Rabi model with a Kerr term: lowest level of a sector

A doublet (σz = ±1, σ₊ = σ₋† = |↑⟩⟨↓|) couples to an untruncated oscillator a. In units of a's quantum,
H = a†a + 0.5σz + 0.2a†²a² + (a + a†)(σ₊ + σ₋).
Enclose the lowest energy E among the states that H connects to |0,↓⟩ (no quanta).

Bounds are rounded outwards (lower ones down, upper ones up). Gaps, misses and percentage errors come from the printed numbers.

aσ₊ annihilates |0,↓⟩, and a†σ₊ and a†σ₋ alternately generate |0,↓⟩, |1,↑⟩, |2,↓⟩, |3,↑⟩, |4,↓⟩, …. In this chain d(n) = ⟨n|H|n⟩ and β(n) = ⟨n−1|H|n⟩², counting sites from 0.
|2j,↓⟩: d(2j) = 2j − 0.5 + 0.2(2j)(2j−1) = 0.8j² + 1.6j − 0.5, β(2j) = 2j.
|2j+1,↑⟩: d(2j+1) = (2j+1) + 0.5 + 0.2(2j+1)(2j) = 0.8j² + 2.4j + 1.5, β(2j+1) = 2j+1.
Thus d = −0.5, 1.5, 1.9, 4.7, 5.9, 9.5, 11.5, 15.9, … and β = 0, 1, 2, 3, 4, 5, 6, 7, ….

For any weight q > 0, a link can lower the energy by at most qψ(n)² + (β/q)ψ(n−1)², by a completed square. So H ≥ diag R, with R(n) = d(n) − q(n) − β(n+1)/q(n+1) and q(0) = 0. The weights q(2j) = 2j and q(2j+1) = 1.6(2j+1) give
R(2j) = 0.8j² + 1.6j − 0.5 − 2j − 0.625 = 0.8j² − 0.4j − 1.125,
R(2j+1) = 0.8j² + 2.4j + 1.5 − 1.6(2j+1) − 1 = 0.8j² − 0.8j − 1.1.
So R = −1.125, −1.1, −0.725, −1.1, 1.275, … and E ≥ R(0) = −1.125.

Now keep sites 0 to 5 exact. For the tail, q(2j) = 1.25(2j) and q(2j+1) = 1.25(2j+1) give
R(2j) = 0.8j² + 1.6j − 0.5 − 1.25(2j) − 0.8 = 0.8j² − 0.9j − 1.3,
R(2j+1) = 0.8j² + 2.4j + 1.5 − 1.25(2j+1) − 0.8 = 0.8j² − 0.1j − 0.55.
Beyond site 5, R(n) ≥ R(6) = 3.2 ≥ x = −1.076, so there the pivots of H − x, eliminated inwards by p(n) = d(n) − x − β(n+1)/p(n+1), are at least q(n). From q(6) = 7.5, rounding down:
p(5): 10.576 − 6/7.5 → 9.776
p(4): 6.976 − 5/9.776 → 6.464
p(3): 5.776 − 4/6.464 → 5.157
p(2): 2.976 − 3/5.157 → 2.394
p(1): 2.576 − 2/2.394 → 1.74
p(0): 0.576 − 1/1.74 → 0.001
All are positive, so E ≥ −1.076. The state ψ = (50, −29, 17, −6, 2) has Σψ² = 3670 and Σdψ² = −1250 + 1261.5 + 549.1 + 169.2 + 23.6 = 753.4, and the links subtract 2(1450√1 + 493√2 + 102√3 + 12√4) ≥ 4695.7, so ⟨H⟩ ≤ (753.4 − 4695.7)/3670 ≤ −1.074.

The coupling lowers the level by S = d(0) − E ≈ 0.575. Each row is a separate certificate, whose pivots keep more digits than the worked ones.
last site kept | lower (pivots) | upper (chain cut there) | gap/S | time
1 | −1.40 (tail) | −0.91 | 0.85 | 3 ms
2 | −1.095 | −1.038 | 0.099 | 3 ms
3 | −1.0767 | −1.0701 | 0.011 | 3 ms
4 | −1.07523 | −1.07456 | 0.0012 | 4 ms
6 | −1.0749518 | −1.0749503 | 2.6e-6 | 3 ms
7 | −1.074951080 | −1.074951044 | 6.3e-8 | 4 ms
(tail): set by the least R further out.

The bound −1.125 misses by 8.7% of S, of which 79% is ⟨R⟩ − R(0) and 21% the dropped squares. Uncertified, ⟨a†a⟩ ≈ 0.415 and ⟨σz⟩ ≈ −0.529.

Second-order perturbation theory about site 0 gives −0.5 − 1/2 ≈ −1.0000, which is too high by 13% of S. Fourth order adds (1/2²)(1/2 − 2/2.4) ≈ −0.0833, and the sum, −1.0833, is too low by 1.5% of S. Without the odd links (rotating-wave approximation) the lowest level is the unpaired |0,↓⟩, at −0.5, which is too high by 100% of S.

With the couplings scaled by λ, new round weights, and the miss and S taken from each row's upper bound:
λ | bound from the least R | E | its miss/S
0.25 | −0.5500 | [−0.5316, −0.5315] | 59%
0.5 | −0.7000 | [−0.6302, −0.6301] | 54%
1.5 | −2.000 | [−1.899, −1.898] | 7.3%
2 | −3.300 | [−3.024, −3.023] | 11%
3 | −6.600 | [−5.839, −5.838] | 14%